A three-state model of the C–As spin correlation in CAs, bounded by hand

CAs has a bond of 1.67 Å, with z pointing from C to As. Take the Coulomb Hamiltonian Ĥ of 9 electrons (30 more are frozen) in 8 orbitals: 8σ² 9σ² 4π⁴ 10σ¹ of Hartree–Fock (ROHF) in cc-pVTZ, and the 3 virtual combinations closest to the STO-3G space. A is the C–As spin correlation, the scalar product of the valence spins on the two atoms. Atomic orbitals are the valence STO-3G functions, projected on the active orbitals and Löwdin-orthogonalized.

Keep only the ROHF determinant Φ and the normalized parts 4π² → 5π² of ĤΦ and 4π → 5π of AΦ. In that order, rounding defines a finite model. With rows separated by semicolons, the energy above Φ's, in 0.01 Eh, is
H = [0, 24, 3; 24, 85, −2; 3, −2, 16],
and A = −1.0303 + 0.01B, with
B = [0, 40, 33; 40, 32, −17; 33, −17, −12].
Enclose ⟨B⟩ in the lowest eigenvector ψ of H, whose eigenvalue is E₀. Bounds are rounded outwards.

The bounds on s² and 2sΔ, and the second proof's energy U, are rounded up before they are used. Widths and the percentage come from the printed numbers.

Without its first row and column, H has Gershgorin discs that start at 85 − 2 = 83 and 16 − 2 = 14. By interlacing, its second eigenvalue is at least β = 14. The discs of B give −73 ≤ B ≤ 89. A trial vector with mean energy U and variance σ² is within an angle of ψ whose sine s obeys s² ≤ σ²/(σ² + (β − U)²). If B has mean b and variance Δ² in it, splitting ψ along and across it gives b − 2sΔ − s²(b + 73) ≤ ⟨B⟩ ≤ b + 2sΔ + s²(89 − b).

Φ itself has U = b = 0, σ² = 24² + 3² = 585 and Δ² = 40² + 33² = 2689. So s² ≤ 585/(585 + 14²) ≈ 0.750, 2sΔ ≤ 89.9, and ⟨B⟩ lies in [−145, 157].

First-order perturbation theory gives (1, −24/85, −3/16), and 20 times that rounds to v = (20, −6, −4). Then v·v = 452, Hv = (−156, −22, 8) and Bv = (−372, 676, 810), so U = −3020/452 ≈ −6.6814, σ² = 24884/452 − U² ≈ 10.412, b = −14736/452 ≈ −32.602 and Δ² = 1251460/452 − b² ≈ 1706. So s² ≤ 10.412/(10.412 + 20.681²) ≈ 0.0238, 2sΔ ≤ 12.8, and ⟨B⟩ lies in [−47, −16].

Correcting each entry but the first by its residual over H_ii − U gives (20, −6 + 62.1/91.7, −4 + 18.7/22.7), and 5 times that rounds to v = (100, −27, −16). Then v·v = 10985, Hv = (−696, 137, 98) and Bv = (−1608, 3408, 3951), so U = −74867/10985 ≈ −6.815385, σ² = 512789/10985 − U² ≈ 0.23137, b = −316032/10985 ≈ −28.769 and Δ² = 29810529/10985 − b² ≈ 1886. So s² ≤ 0.23137/(0.23137 + 20.815²) ≈ 0.000534, 2sΔ ≤ 2.01, and ⟨B⟩ lies in [−30.9, −26.6].

Correcting each entry but the first by its residual over H_ii − U gives (100, −27 + 47/91.8, −16 + 11/22.8), and 5 times that rounds to v = (500, −132, −78). Then v·v = 273508, Hv = (−3402, 936, 516) and Bv = (−7854, 17102, 19680), so U = −1864800/273508 ≈ −6.81808210, σ² = 12715956/273508 − U² ≈ 0.0058371, b = −7719504/273508 ≈ −28.224 and Δ² = 741466120/273508 − b² ≈ 1914. So s² ≤ 0.0058371/(0.0058371 + 20.818²) ≈ 1.35×10⁻⁵, 2sΔ ≤ 0.322, and ⟨B⟩ lies in [−28.55, −27.90].

A second proof needs no gap. If H + λB − L is positive, its mean in ψ gives λ⟨B⟩ ≥ L − E₀ ≥ L − U, with U = −6.81808 from the last v. Each L is just under the lowest eigenvalue of H + λB, found numerically, at the best of 12 round λ of each sign. For λ = 0.001 and L = −6.84641 that matrix is [6.84641, 24.04, 3.033; 24.04, 91.87841, −2.017; 3.033, −2.017, 22.83441]. Eliminating from the last row up, exactly but shown rounded, leaves [6.443549, 24.30791; 24.30791, 91.700245], and finally 6.443549 − 24.30791²/91.700245 ≈ 6×10⁻⁶. All pivots are positive, so ⟨B⟩ ≥ (−6.84641 + 6.81808)/0.001 = −28.33.

For λ = −0.001 and L = −6.79006 that matrix is [6.79006, 23.96, 2.967; 23.96, 91.75806, −1.983; 2.967, −1.983, 22.80206]. Eliminating from the last row up, exactly but shown rounded, leaves [6.403994, 24.218028; 24.218028, 91.585607], and finally 6.403994 − 24.218028²/91.585607 ≈ 9×10⁻⁶. All pivots are positive, so ⟨B⟩ ≤ (−6.79006 + 6.81808)/(−0.001) = −28.02.

The second proof's interval is 2.1 times narrower than the first proof's best. Together they put ⟨B⟩ in [−28.33, −28.02], and this model's ⟨A⟩ in [−1.3136, −1.3105]. Diagonalization (uncertified) gives E₀ = −6.81817, a second eigenvalue of 16.5 against β = 14, and ⟨B⟩ = −28.177, of whose size the width is 1.1%. With all ²A₁ states of these orbitals, ⟨A⟩ would be −1.577; the bounds cover neither the truncation nor the rounding.